A particle in a polyiamond of 28 triangles

·· ·· ·· ▲A ▼B ▲C ·· ·· ·· ··
·· ▼D ▲E ▼F ▲G ▼H ▲I ▼J ·· ··
▼K ▲L ▼M ▲N ▼O ▲P ▼Q ▲R ▼S ▲T
·· ▼U ▲V ▼W ·· ▼X ▲Y ▼Z ▲a ▼b

These equilateral triangles of side 1 are joined along their common edges. Bound the lowest eigenvalue λ₁ of the continuum −∇² with hard walls. How much must be known about the higher levels?

Bounds are rounded outwards (lower ones down, upper ones up), and the tabulated levels μ are rounded down and Ritz values up. Gaps come from the printed bounds.

The area is 7√3, so Faber–Krahn gives λ₁ ≥ 1.498. Along the three lattice directions, chord lengths ℓ are at most (5, 4, 4) in O; (4, 4, 4) in F, G and H; (5, 4, 3) in M, N, P and Q. Each chord costs at least π²/ℓ², |∇ψ|² is 2/3 of the three squared derivatives' sum, and no triangle, listed or not, has a smaller Σ1/ℓ² than the first, so λ₁ ≥ (2π²/3)(1/25 + 1/16 + 1/16) ≥ 1.085.

Crouzeix–Raviart functions are linear on each triangle and match only at edge midpoints. Their lowest level μ obeys μu = 16u − 4s, where s sums u over the other edges of an edge's two triangles. By Collatz–Wielandt, the largest s/u for any positive u on the 33 inner edges bounds μ from below:

edge | u | s | s/u ≤
AB | 19 | 47 + 19 = 66 | 3.474
AF | 47 | 19 + 64 + 81 = 164 | 3.490
BC | 19 | 19 + 48 = 67 | 3.527
CH | 48 | 19 + 82 + 67 = 168 | 3.500
DE | 36 | 64 + 62 = 126 | 3.500
EF | 64 | 47 + 36 + 62 + 81 = 226 | 3.532
EM | 62 | 36 + 64 + 50 + 69 = 219 | 3.533
FG | 81 | 47 + 64 + 82 + 94 = 287 | 3.544
GH | 82 | 48 + 81 + 94 + 67 = 290 | 3.537
GO | 94 | 81 + 82 + 84 + 86 = 333 | 3.543
HI | 67 | 48 + 82 + 39 + 68 = 237 | 3.538
IJ | 39 | 67 + 68 = 135 | 3.462
IQ | 68 | 67 + 39 + 75 + 60 = 241 | 3.545
KL | 21 | 50 + 24 = 74 | 3.524
LM | 50 | 62 + 21 + 24 + 69 = 176 | 3.520
LU | 24 | 21 + 50 + 12 = 83 | 3.459
MN | 69 | 62 + 50 + 84 + 48 = 244 | 3.537
NO | 84 | 94 + 69 + 48 + 86 = 297 | 3.536
NW | 48 | 69 + 84 + 17 = 170 | 3.542
OP | 86 | 94 + 84 + 75 + 52 = 305 | 3.547
PQ | 75 | 68 + 86 + 52 + 60 = 266 | 3.547
PX | 52 | 86 + 75 + 22 = 183 | 3.520
QR | 60 | 68 + 75 + 31 + 38 = 212 | 3.534
RS | 31 | 60 + 38 + 11 = 109 | 3.517
RZ | 38 | 60 + 31 + 23 + 20 = 134 | 3.527
ST | 11 | 31 + 6 = 37 | 3.364
Tb | 6 | 11 + 8 = 19 | 3.167
UV | 12 | 24 + 17 = 41 | 3.417
VW | 17 | 48 + 12 = 60 | 3.530
XY | 22 | 52 + 23 = 75 | 3.410
YZ | 23 | 38 + 22 + 20 = 80 | 3.479
Za | 20 | 38 + 23 + 8 = 69 | 3.450
ab | 8 | 6 + 20 = 26 | 3.250

So μ ≥ 16 − 4×266/75 = 136/75, from PQ. Liu's bound 1/λ₁ ≤ 1/μ + (0.1893h)² allows for what such functions miss on triangles of side h. With h = 1 it gives λ₁ ≥ 1.702. From above, take a continuous piecewise linear ψ with these values on the lattice with h = 1/2, where dots lie on the wall:

                 ·   ·   ·
               ·   5   5   ·
     ·   ·   ·   9  12   9   ·   ·   ·
       ·   4  11  16  16  11   4   ·
 ·   ·   ·  10  16  18  16  11   ·   ·   ·
   ·   2   7  12  13  13  13   8   4   2   ·
     ·   4   7   7   ·   8   9   6   4   1   ·
       ·   3   3   ·   ·   4   4   3   2   ·
         ·   ·   ·       ·   ·   ·   ·   ·

With Σψ² = 3362 and Σψψ′ = 8481 over neighbouring pairs, λ₁ ≤ 32(10086 − 8481)/(10086 + 8481) ≤ 2.767. On finer meshes, the same two methods give:

h | edges | μ | lower | upper | gap/upper | time
1/2 | 150 | 2.194 | 2.151 | 2.753 | 22% | 10 ms
1/4 | 636 | 2.3298 | 2.317 | 2.541 | 8.8% | 20 ms
1/8 | 2616 | 2.3855 | 2.382 | 2.469 | 3.5% | 50 ms
1/16 | 10608 | 2.408 | 2.407 | 2.443 | 1.5% | 0.4 s (also bounding λ₂ to λ₅)

The finest mesh also proves λ₂ ≥ ρ = 4.08. For a normalized trial state u of energy Λ < ρ and a field σ with div σ = −Λu, let η² = ∫|σ − ∇u|². Lehmann–Goerisch gives 1/λ₁ ≤ 1/Λ + ρη²/(Λ²(ρ − Λ)).

degree | triangles | η² | lower | upper Λ | gap/upper | time
2 | 112 | 0.066 | 2.31 | 2.471 | 6.5% | 10 ms
4 | 112 | 0.017 | 2.394 | 2.436 | 1.7% | 20 ms
2 | 236, graded | 0.0090 | 2.410 | 2.433 | 0.95% | 20 ms
4 | 360, graded | 7.9×10⁻⁵ | 2.42480 | 2.425004 | 0.0084% | 50 ms

Keep degree 4 without grading, whose lowest Ritz values are 2.436, 4.119, 5.376 and 7.072. With n states, ρ must bound level n + 1 and exceed the n-th of these.

n | source of ρ | ρ | λ₁ ≥ | gap/2.436
1 | two equal discs (Krahn–Szegő) | 2.99 | 2.348 | 3.6%
1 | h = 1/2 | 3.71 | 2.387 | 2.0%
1 | h = 1/4 | 3.97 | 2.392 | 1.8%
1 | h = 1/16 | 4.08 | 2.394 | 1.7%
2 | h = 1/16 | 5.35 | 2.404 | 1.3%
4 | h = 1/16 | 8.76 | 2.412 | 0.99%